Free energy of the six-state Potts antiferromagnet on the bilayer triangular lattice

The infinite bilayer triangular lattice has sites A and B in each cell (x,y). The bonds are A–A(1,0), A–A(0,1), A–A(1,−1), A–B, B–B(1,0), B–B(0,1), B–B(1,−1) and their translates, where a bare letter means cell 0. Each site has one of the colours a, b, c, d, e, f, and δᵢⱼ is 1 for equal colours and 0 otherwise. The Boltzmann weight has a factor (1/3)^δᵢⱼ for each bond. Z sums these weights on a box of N sites with free boundaries. Bound p = lim (ln Z)/N, which is −βf per site.

Bounds are rounded outwards (lower ones down, upper ones up). Gaps and percentages come from the printed numbers.

The best product state found is uniform. By Gibbs–Bogoliubov, p is at least any state's entropy plus its mean log weight, here ln 6 + (7/12) ln(1/3), so p ≥ 1.1509.

Order the sites by y, then x, then letter, and write the weight as a product of one factor W per site, which depends on that site and on a few earlier ones, its shield. Summing over the last site turns its W into a number R(shield), and so on backwards, so each site multiplies Z by between min R and max R. Moving a positive factor from some sites in one W to their translates in another leaves p unchanged, and can make R more even. Each site is numbered 0, and its shield 1, 2, … is the first k of its list, but always includes those before the semicolon, with which it interacts.
A: A(−1,0), A(1,−1), A(0,−1); B(−1,0), A(2,−1), B(1,−1), B(0,−1), B(2,−1)
B: A, B(−1,0), B(1,−1), B(0,−1); B(2,−1), A(−1,0), A(2,−1), B(3,−1)
Shield states are listed up to permuting the colours.

With nothing moved, only the sites that interact with site 0 matter.
A: W = (1/3)^(δ₀₁ + δ₀₂ + δ₀₃), so R(aaa) = 1/27 + 5 = 136/27, R(aab) = R(aba) = R(abb) = 1/9 + 1/3 + 4 = 40/9, R(abc) = 3×1/3 + 3 = 4.
B: W = (1/3)^(δ₀₁ + δ₀₂ + δ₀₃ + δ₀₄), so R(aaaa) = 1/81 + 5 = 406/81, R(aaab) = R(aaba) = R(abaa) = R(abbb) = 1/27 + 1/3 + 4 = 118/27, R(aabb) = R(abab) = R(abba) = 2×1/9 + 4 = 38/9, R(abcd) = 4×1/3 + 2 = 10/3, and otherwise R = 34/9.
Hence 4 × 10/3 ≤ e^(2p) ≤ 136/27 × 406/81, and 1.295 ≤ p ≤ 1.615.

At k = 3, move factors from 1,3 of A to 0,2 of A; 2,3 of A to 0,1 of A and 3,4 of B to 0,2 of B.
A: W = (1/3)^(δ₀₁ + δ₀₂ + δ₀₃) · (10/9)^(δ₀₁ + δ₀₂ − δ₁₃ − δ₂₃), so R(aaa) = 1/27 + 5×81/100 = 2207/540, R(aab) = 100/729 + 1/3 + 4 = 3259/729, R(aba) = R(abb) = 1/9 + 1/3 + 4×9/10 = 182/45, R(abc) = 2×10/27 + 1/3 + 3 = 110/27.
B: W = (1/3)^(δ₀₁ + δ₀₂ + δ₀₃ + δ₀₄) · (8/7)^(δ₀₂ − δ₃₄), so R(aaaa) = 1/81 + 5×7/8 = 2843/648, R(aaab) = R(aaba) = 827/189, R(aabb) = 89/24, R(aabc) = R(abbc) = R(abcb) = 239/63, R(abaa) = 835/216, R(abab) = R(abba) = 89/21, R(abac) = R(abca) = 241/63, R(abbb) = 827/216, R(abcc) = 7/24 + 1/3 + 7/72 + 3×7/8 = 241/72, R(abcd) = 71/21.
Hence 182/45 × 241/72 ≤ e^(2p) ≤ 3259/729 × 2843/648, and 1.302 ≤ p ≤ 1.489.

At k = 5, move factors from 1,2 of A to 0,5 of A; 1,3 of A to 0,2 of A; 2,3 of A to 0,1 of A; 2,3 of B to 0,5 of B; 2,4 of B to 0,3 of B and 3,4 of B to 0,2 of B.
A: W = (1/3)^(δ₀₁ + δ₀₂ + δ₀₃) · (15/14)^(δ₀₅ − δ₁₂) · (14/13)^(δ₀₁ + δ₀₂ − δ₁₃ − δ₂₃). The 52 sums run from R(aaaaa) = 0.0370 + 5×0.8048 = 4.061 to R(aabac) = 0.1203 + 0.3111 + 1 + 3×0.9333 ≈ 4.231.
B: W = (1/3)^(δ₀₁ + δ₀₂ + δ₀₃ + δ₀₄) · (13/12)^(δ₀₅ − δ₂₃) · (12/11)^(δ₀₂ + δ₀₃ − δ₂₄ − δ₃₄). The 52 sums run from R(abbbb) = 0.2585 + 0.0370 + 4×0.7756 ≈ 3.398 to R(aaabc) = 0.041 + 0.308 + 1 + 3×0.923 = 4.118.
Hence, rounding outwards, 4.060 × 3.398 ≤ e^(2p) ≤ 4.232 × 4.118, and 1.312 ≤ p ≤ 1.430.

Next, arbitrary moved factors are optimized for each side separately, the lower one by a local search. The upper bound is then the Markov entropy decomposition, which replaces the entropy per site by that of a site given its shield. Gaps are relative to Δ = p − 1.1509, the gain over uniformly random states, which is 0.209 at the midpoint of the best bounds.
k | shield states | p ≥ | p ≤ | gap/Δ | time
3 | 20 | 1.315 | 1.486 | 82% | 0.07 s
4 | 30 | 1.319 | 1.474 | 74% | 0.08 s
5 | 104 | 1.327 | 1.404 | 37% | 0.1 s
6 | 406 | 1.332 | 1.402 | 33% | 0.3 s
7 | 1,752 | 1.344 | 1.373 | 14% | 0.9 s
8 | 8,222 | 1.349 | 1.371 | 11% | 7 s

Adding B(0,−1) for A and A(2,−1) for B at k = 7 divides the gap by 2.4, while adding B(1,−1) for A and A(−1,0) for B at k = 6 removes 9.1% of it. The Bethe approximation, 1.3795, lies 4.1% of Δ above the best upper bound. At k = 6, the upper bound is 1.615 with nothing moved, no better with one-site factors, 1.404 with pairs and 1.402 with triples, as with all factors.

The local distribution that attains the k = 8 upper bound has, uncertified, ⟨δᵢⱼ⟩ = 0.066, against 0.167 in the product state. With the weight (1/3)^(δᵢⱼ) changed to w^(δᵢⱼ), w = 1/4 gives p ≤ 1.313 and w = 4/9 gives p ≤ 1.447. As p is convex in ln w, with slope (7/2)⟨δᵢⱼ⟩, chords to p ≥ 1.349 prove 0.035 ≤ ⟨δᵢⱼ⟩ ≤ 0.098, averaged over bonds. For the entropy s = p − (7/2)⟨δᵢⱼ⟩ ln(1/3) that means 1.48 ≤ s ≤ 1.75, out of ln 6 = 1.792.